Temple's bound for BeLi₂H₂¹¹⁺ as a piece of the triangular lattice

Nuclei 1–5, of charges 1, 4, 3, 1, 3, are fixed in the xy plane at (0,0), (2,0), (2,2), (3,1) and (5,1), with x in units of 0.75 and y in units of 0.75√3. An electron in ℝ³, at distances r₁, …, r₅ from them, has H = −½Δ − 1/r₁ − 4/r₂ − 3/r₃ − 1/r₄ − 3/r₅ in atomic units. We enclose its ground energy E from a trial function's mean ⟨H⟩ and variance σ².

Bounds are rounded outwards (lower ones down, upper ones up), and gaps come from the printed numbers. Each basis's ⟨H⟩ and Eckart's numerator are rounded up, and ρ and Eckart's denominator down.

The point group is Cs, and no two sites are equivalent. The distances, which the sums use unrounded, are
site | to 1 | to 2 | to 3 | to 4 | to 5 | others' charge/distance, summed | ⟨H⟩ in its 1s orbital
1 | 0 | 1.5 | 3 | 2.60 | 3.97 | 4.81 | −4.96
2 | 1.5 | 0 | 2.60 | 1.5 | 2.60 | 3.64 | −11.6
3 | 3 | 2.60 | 0 | 1.5 | 2.60 | 3.69 | −8.19
4 | 2.60 | 1.5 | 1.5 | 0 | 1.5 | 7.05 | −6.71
5 | 3.97 | 2.60 | 2.60 | 1.5 | 0 | 3.61 | −8.11

The ground state has no node, so the group leaves it unchanged, and all trial functions below are invariant too. If ρ is at most the next level of that symmetry, then ⟨(H−E)(H−ρ)⟩ ≥ 0, so E ≥ ⟨H⟩ − σ²/(ρ − ⟨H⟩) once ⟨H⟩ < ρ. Birman–Schwinger with N Sturmian shells on each of the 5 sites and a bounded tail certifies these floors under the first three such levels:
N | lowest | second | third | time
2 | −22.3 | −18.1 | −18.1 | 20 ms
4 | −15.8 | −11.6 | −11.6 | 30 ms
6 | −13.5 | −9.47 | −9.45 | 90 ms
8 | −12.6 | −8.79 | −8.73 | 0.4 s
11 | −12.04 | −8.487 | −8.385 | 3.7 s
So take ρ = −8.49.

As a first trial function u, add up
3e^(−1.5r₂²) + 10e^(−12r₂²).
With T = −½Δ and V = T − H, normalized u has ⟨T⟩ = 6.34, ⟨V⟩ = 17.46, ‖Tu‖² = 133.5, 2⟨Tu,Vu⟩ = 405.3 and ⟨V²⟩ = 468.0. So ⟨H⟩ is in [−11.13, −11.12] and σ² = ‖Hu‖² − ⟨H⟩² ≈ 133.5 − 405.3 + 468.0 − 123.7, from unrounded integrals, is at most 72.5, which gives E ≥ −11.13 − 72.5/2.63 ≥ −38.7.

Now give each site Gaussians with exponents 0.3×2.5ʲ, j = 0–31 for s, 1–10 for p, 1–6 for d and 2–4 for f, and keep their combinations of that symmetry; the interval integrals take 8.9 s. Temple uses the Ritz vector, and Lehmann's bound is Temple's maximized over the basis, which grows in j or in angular momentum, whichever gives the smaller σ². The split is the percentage of σ² within 0.03 of a site, from 0.03 to 0.3, and beyond 0.3 (uncertified).
basis | size | ⟨H⟩ | σ² ≤ | split | Temple | Lehmann | its gap/(−E)
s, j≤3 | 20 | −10.73 | 59.9 | 35/55/10 | −37.5 | −30.6 | 171%
s, j≤6 | 35 | −11.61 | 50.9 | 85/15/<1 | −28.0 | −22.4 | 93%
s, j≤10 | 55 | −11.64 | 10.6 | 98/1/1 | −15.1 | −14.5 | 25%
s, j≤15 | 80 | −11.644 | 1.18 | 94/1/5 | −12.02 | −12.01 | 3.1%
s, j≤20 | 105 | −11.6449 | 0.185 | 61/4/35 | −11.704 | −11.703 | 0.50%
s, j≤25 | 130 | −11.6449 | 0.0841 | 14/9/77 | −11.672 | −11.671 | 0.22%
sp, j≤25 | 230 | −11.65364 | 0.0168 | 68/2/30 | −11.6590 | −11.6588 | 0.044%
sp, j≤31 | 260 | −11.65364 | 0.00621 | 13/6/81 | −11.6557 | −11.6555 | 0.016%
spd, j≤31 | 350 | −11.653940 | 0.00185 | 40/6/54 | −11.65453 | −11.65450 | 0.0048%
spdf, j≤31 | 410 | −11.653957 | 0.00151 | 49/8/43 | −11.65444 | −11.65441 | 0.0039%
In the last row Temple's bound is 0.00151/3.16 ≈ 0.00048 under ⟨H⟩, and beats the Sturmian floor −12.04.

Raising the top exponent from 2861 to 279397 divides σ² by 9.0 and lifts Temple's bound by 3.1, while the unrounded ⟨H⟩ moves by 0.0001. A missing cusp costs variance in proportion to (charge × ψ)² at the site. The best ψ has |ψ| = 0.017 at {1}, |ψ| = 4.5 at {2}, |ψ| = 0.0033 at {3}, |ψ| = 0.031 at {4} and |ψ| = 0.0030 at {5}, which, counting every site, predicts shares of <1%, 100%, <1%, <1% and <1%; within 0.03 of the sites, the row s, j≤10 has <1%, 100%, <1%, <1% and <1%.

Leaving out some of the 410 functions moves the two unrounded bounds as follows:
left out | ⟨H⟩ rises by | Lehmann falls by
j>10 | 0.00014 | 2.8
exponents up to 0.75 | 0.00081 | 0.0021
p | 0.0044 | 0.010
d | 0.00026 | 0.00093
f | 1.6×10⁻⁵ | 8.6×10⁻⁵
those on {1} | 2.6×10⁻⁵ | 0.00014
those on {2} | 3.2 | no bound is left
those on {3} | 2.1×10⁻⁶ | 2.6×10⁻⁶
those on {4} | 0.00010 | 0.00036
those on {5} | 1.7×10⁻⁶ | 2.4×10⁻⁶

The second level's floor from N = 2, −18.1, is under E itself and can't serve as ρ. With ρ = −11.6 from N = 4, Temple's last gap would be 0.028 in place of 0.00048. Lehmann's method can't use the third floor, −8.39, as the second Ritz value, −8.299, isn't clearly under it. By Eckart's inequality, at most (⟨H⟩ − E)/(ρ − E) ≤ 0.00046/3.16 ≤ 0.00015 of the last Ritz vector's squared norm lies outside the true state. Altogether −11.65441 ≤ E ≤ −11.653957.